Intermediate Hamiltonians for the Hellmann pseudopotential in two dimensions

In the continuum in two dimensions, H = −½∇² + V(r) in atomic units, with V(r) = −1/r + 5e^(−r)/r. Bound the lowest level E with |m| = 1 and with |m| = 2, by splitting off a solvable Coulomb Hamiltonian H₀ and projecting the rest on N functions. Errors, in brackets, are relative to the binding energy.

Bounds are rounded outwards (lower ones down, upper ones up), and the Sturmians' κ and Z in the safe direction. Errors come from the printed numbers.

Write H = H₀ + W with W > 0. By Cauchy–Schwarz, W ≥ Σ|i⟩(B⁻¹)ᵢⱼ⟨j| for any N functions, where Bᵢⱼ = ⟨i|1/W|j⟩. Bazley takes H₀'s lowest eigenstates, so the levels are bounded below by those of an N×N matrix, but capped at the first level of H₀ that is left out. Ritz's upper bound uses ⟨i|W|j⟩ in place of B⁻¹. Integrals and eigenvalues are enclosed in interval arithmetic, and errors are measured from the middle of a validated node count's interval. The tables give that matrix's lowest eigenvalue, the cap, and the resulting bounds.

For |m| = 1, −0.11979270 < E < −0.11979269, and the next level is between −0.05405 and −0.05404. The base potential −1.05/r leaves W = 0.05/r + 5e^(−r)/r. H₀'s levels begin −0.245, −0.0882 and −0.045, and its first two reduced radial functions are r^(3/2) e^(−7r/10) and (1 − 7r/25)r^(3/2) e^(−21r/50). In the first, ⟨1/W⟩ ≈ 17.87484, whose inverse 0.0559446 replaces ⟨W⟩ = 63049/129600 ≈ 0.486489. For N = 2, with normalized functions, B ≈ [[17.87484, −23.44014], [−23.44014, 161.7074]] and B⁻¹ ≈ [[0.0690746, 0.0100126], [0.0100126, 0.00763538]].
N | matrix's lowest | cap | lower | Ritz | lower, next level
1 | −0.1891 | −0.0882 | −0.190 (59%) | 0.242 (302%) | −0.0882 (63%)
2 | −0.1770 | −0.045 | −0.177 (48%) | −0.108 (9.8%) | −0.0796 (47%)
3 | −0.1727 | −49/1800 | −0.173 (44%) | −0.1105 (7.8%) | −0.0782 (45%)
4 | −0.1708 | −441/24200 | −0.171 (43%) | −0.1113 (7.1%) | −0.0776 (44%)
6 | −0.16905 | −0.0098 | −0.170 (42%) | −0.1119 (6.6%) | −0.0771 (43%)

The deeper base −3.6/r, tuned for N = 6, has the levels −2.88, −1.0368 and −648/1225. In its lowest state, ⟨1/W⟩ ≈ 0.1890926, whose inverse 5.28841 replaces ⟨W⟩ = 5301256/609725 ≈ 8.69450. For N = 2, with normalized functions, B ≈ [[0.1890926, −0.1065683], [−0.1065683, 0.8427985]] and B⁻¹ ≈ [[5.69419, 0.720007], [0.720007, 1.27757]].
N | matrix's lowest | cap | lower | Ritz | lower, next level
1 | 2.408 | −1.0368 | −1.037 (766%) | 5.82 (4960%) | −1.037 (1820%)
2 | 0.0530 | −648/1225 | −0.529 (342%) | 0.221 (284%) | −0.529 (879%)
3 | −0.11169 | −0.32 | −0.320 (167%) | −0.105 (12%) | −0.320 (492%)
4 | −0.1197559 | −648/3025 | −0.215 (79%) | −0.11959 (0.17%) | −0.215 (298%)
6 | −0.1198157 | −0.1152 | −0.119816 (0.019%) | −0.119753 (0.033%) | −0.1152 (113%)
The cap sets the lower bound on E at N = 1, 2, 3 and 4.

Bound Coulomb states are not complete, but the Sturmians Sₙ, which are r^(3/2) e^(−κr) times Laguerre polynomials orthonormal in the weight 1/r, are. With a base −Z/r, they make H₀ + ½κ² diagonal, with entries κ(n + 1.5) − Z for n = 0, 1, …. Projecting W on Sₙ/r then proves E ≥ −½κ² if that diagonal plus B⁻¹ is positive, and no omitted entry is negative. Any Z ≥ 1 keeps W positive, and Z is taken about as large as the omitted entries allow. The Ritz column uses its own κ, at which −½κ² is its result. For N = 1, κ = 0.4932 and Z = 1.22 give the entries −0.4802 and 0.013, and B⁻¹ ≈ 0.480379 lifts the first to 0.00018. For N = 2, κ = 0.48988 and Z = 1.71 give the entries −0.97518, −0.4853 and 0.00458. Then B ≈ [[0.929007, −0.310778], [−0.310778, 1.05909]], and the sum [[0.218404, 0.350244], [0.350244, 0.561682]] has determinant 2.7×10⁻⁶.
N | κ | Z | lower | Sturmian Ritz | time
1 | 0.4932 | 1.22 | −0.1217 (1.6%) | −0.075 (37%) | 90 ms
2 | 0.48988 | 1.71 | −0.12000 (0.17%) | −0.11926 (0.44%) | 0.2 s
3 | 0.48966 | 2.2 | −0.119884 (0.076%) | −0.11946 (0.28%) | 0.3 s
4 | 0.489556 | 2.6 | −0.119833 (0.034%) | −0.11955 (0.20%) | 0.5 s
6 | 0.48948 | 3.6 | −0.1197954 (0.0023%) | −0.119758 (0.029%) | 0.9 s
From below, six Sturmians beat the best result with six bound states.

For |m| = 2, −0.072372505 < E < −0.072372503, and the next level is between −0.03768 and −0.03767. With the base −1.05/r, H₀'s levels begin −0.0882, −0.045 and −49/1800, and its first two reduced radial functions are r^(5/2) e^(−21r/50) and (1 − 3r/25)r^(5/2) e^(−3r/10). In the first, ⟨1/W⟩ ≈ 122.4089, whose inverse 0.00816934 replaces ⟨W⟩ ≈ 0.0250566. For N = 2, with normalized functions, B ≈ [[122.409, −58.1514], [−58.1514, 308.946]] and B⁻¹ ≈ [[0.00897155, 0.00168867], [0.00168867, 0.00355466]].
N | matrix's lowest | cap | lower | Ritz | lower, next level
1 | −0.08003 | −0.045 | −0.0801 (11%) | −0.0631 (13%) | −0.0450 (19%)
2 | −0.079304 | −49/1800 | −0.0794 (9.7%) | −0.0678 (6.3%) | −0.0414 (9.9%)
3 | −0.07903 | −441/24200 | −0.0791 (9.3%) | −0.0685 (5.4%) | −0.0411 (9.1%)
4 | −0.07889 | −441/33800 | −0.0789 (9.0%) | −0.0688 (4.9%) | −0.0410 (8.8%)
6 | −0.07876 | −441/57800 | −0.0788 (8.9%) | −0.0691 (4.5%) | −0.0409 (8.6%)

The deeper base −2.7/r, tuned for N = 6, has the levels −0.5832, −729/2450 and −0.18. In its lowest state, ⟨1/W⟩ ≈ 1.389964, whose inverse 0.719443 replaces ⟨W⟩ ≈ 1.05672. For N = 2, with normalized functions, B ≈ [[1.389964, −0.6221485], [−0.6221485, 3.528607]] and B⁻¹ ≈ [[0.781086, 0.137718], [0.137718, 0.307680]].
N | matrix's lowest | cap | lower | Ritz | lower, next level
1 | 0.1362 | −729/2450 | −0.298 (312%) | 0.474 (755%) | −0.298 (691%)
2 | −0.06266 | −0.18 | −0.180 (149%) | −0.0546 (25%) | −0.180 (378%)
3 | −0.0722789 | −729/6050 | −0.1205 (66%) | −0.07216 (0.29%) | −0.1205 (220%)
4 | −0.07237661 | −729/8450 | −0.0863 (19%) | −0.072361 (0.016%) | −0.0863 (129%)
6 | −0.07237669 | −729/14450 | −0.0723767 (0.0058%) | −0.0723648 (0.011%) | −0.0505 (34%)
The cap sets the lower bound on E at N = 1, 2, 3 and 4.

With Sturmians, the entries are κ(n + 2.5) − Z. For N = 1, κ = 0.3824 and Z = 1.33 give the entries −0.374 and 0.0084, and B⁻¹ ≈ 0.374049 lifts the first to 0.000049. For N = 2, κ = 0.38081 and Z = 1.71 give the entries −0.757975, −0.377165 and 0.003645. Then B ≈ [[1.3102573, −0.11190900], [−0.11190900, 1.2621766]], and the sum [[0.0110576, 0.0681851], [0.0681851, 0.421163]] has determinant 7.8×10⁻⁶.
N | κ | Z | lower | Sturmian Ritz | time
1 | 0.3824 | 1.33 | −0.07312 (1.0%) | −0.0690 (4.7%) | 80 ms
2 | 0.38081 | 1.71 | −0.07251 (0.19%) | −0.07147 (1.2%) | 0.2 s
3 | 0.38058 | 2 | −0.072421 (0.067%) | −0.07211 (0.36%) | 0.4 s
4 | 0.380476 | 2.4 | −0.0723810 (0.012%) | −0.072302 (0.097%) | 0.5 s
6 | 0.380456 | 3.2 | −0.07237339 (0.0012%) | −0.0723694 (0.0043%) | 1 s
From below, six Sturmians beat the best result with six bound states.